Driven two-mode Jaynes–Cummings model: lowest level of a sector

A doublet (σz = ±1, σ₊ = σ₋† = |↑⟩⟨↓|) couples to untruncated oscillators a and b. In units of a's quantum,
H = a†a + 0.5b†b + 0.25σz + 0.25(abσ₊ + a†b†σ₋) + 1.5(σ₊ + σ₋).
Enclose the lowest energy E among the states that H connects to |1,0,↓⟩ (one quantum in a, none in b).

Bounds are rounded outwards (lower ones down, upper ones up). Gaps, misses and percentage errors come from the printed numbers.

abσ₊ annihilates |1,0,↓⟩, and σ₊ and a†b†σ₋ alternately generate |1,0,↓⟩, |1,0,↑⟩, |2,1,↓⟩, |2,1,↑⟩, |3,2,↓⟩, …. In this chain d(n) = ⟨n|H|n⟩ and β(n) = ⟨n−1|H|n⟩², counting sites from 0.
|j+1,j,↓⟩: d(2j) = (j+1) + 0.5j − 0.25 = 1.5j + 0.75, β(2j) = 0.0625j(j+1).
|j+1,j,↑⟩: d(2j+1) = (j+1) + 0.5j + 0.25 = 1.5j + 1.25, β(2j+1) = 2.25.
Thus d = 0.75, 1.25, 2.25, 2.75, 3.75, 4.25, 5.25, 5.75, … and β = 0, 2.25, 0.125, 2.25, 0.375, 2.25, 0.75, 2.25, ….

For any weight q > 0, a link can lower the energy by at most qψ(n)² + (β/q)ψ(n−1)², by a completed square. So H ≥ diag R, with R(n) = d(n) − q(n) − β(n+1)/q(n+1) and q(0) = 0. The weights q(2j) = 0.2(j+1) and q(2j+1) = 1.5 give, for n ≥ 1,
R(2j) = 1.5j + 0.75 − 0.2(j+1) − 1.5 = 1.3j − 0.95,
R(2j+1) = 1.5j + 1.25 − 1.5 − 0.3125(j+1) = 1.1875j − 0.5625.
So R = −0.75, −0.5625, 0.35, 0.625, 1.65, … and E ≥ R(0) = −0.75.

Now keep sites 0 to 4 exact. For the tail, q(2j) = j+1 and q(2j+1) = 3 give, for n ≥ 1,
R(2j) = 1.5j + 0.75 − (j+1) − 0.75 = 0.5j − 1,
R(2j+1) = 1.5j + 1.25 − 3 − 0.0625(j+1) = 1.4375j − 1.8125.
Beyond site 4, R(n) ≥ R(6) = 0.5 ≥ x = −0.547, so there the pivots of H − x, eliminated inwards by p(n) = d(n) − x − β(n+1)/p(n+1), are at least q(n). From q(5) = 3, rounding down:
p(4): 4.297 − 2.25/3 → 3.547
p(3): 3.297 − 0.375/3.547 → 3.191
p(2): 2.797 − 2.25/3.191 → 2.091
p(1): 1.797 − 0.125/2.091 → 1.737
p(0): 1.297 − 2.25/1.737 → 0.001
All are positive, so E ≥ −0.547. The state ψ = (20, −17, 3, −1) has Σψ² = 699 and Σdψ² = 300 + 361.25 + 20.25 + 2.75 = 684.25, and the links subtract 2(340√2.25 + 51√0.125 + 3√2.25) ≥ 1065.06, so ⟨H⟩ ≤ (684.25 − 1065.06)/699 ≤ −0.544.

The coupling lowers the level by S = d(0) − E ≈ 1.30. Each row is a separate certificate, whose pivots keep more digits than the worked ones.
last site kept | lower (pivots) | upper (chain cut there) | gap/S | time
1 | −0.548 | −0.520 | 0.022 | 3 ms
2 | −0.5466 | −0.5395 | 0.0055 | 4 ms
3 | −0.54601 | −0.54568 | 2.5e-4 | 3 ms
4 | −0.545958 | −0.545908 | 3.8e-5 | 3 ms
6 | −0.54593789 | −0.54593774 | 1.2e-7 | 3 ms
7 | −0.5459378067 | −0.5459378040 | 2.1e-9 | 3 ms

The bound −0.75 misses by 16% of S, of which 47% is ⟨R⟩ − R(0) and 53% the dropped squares. Uncertified, ⟨a†a⟩ ≈ 1.01, ⟨b†b⟩ ≈ 0.0148 and ⟨σz⟩ ≈ −0.152.

Second-order perturbation theory about site 0 gives 0.75 − 2.25/0.5 ≈ −3.750, which is too low by 246% of S. Fourth order adds (2.25/0.5²)(2.25/0.5 − 0.125/1.5) ≈ 39.750, and the sum, 36.000, is too high by 2811% of S.

With the couplings scaled by λ, new round weights, and the miss and S taken from each row's upper bound:
λ | bound from the least R | E | its miss/S
0.25 | 0.5250 | [0.5482, 0.5483] | 12%
0.5 | 0.1875 | [0.2035, 0.2036] | 2.9%
1.5 | −1.438 | [−1.321, −1.320] | 5.7%
2 | −2.250 | [−2.110, −2.109] | 4.9%
3 | −4.000 | [−3.730, −3.729] | 6.1%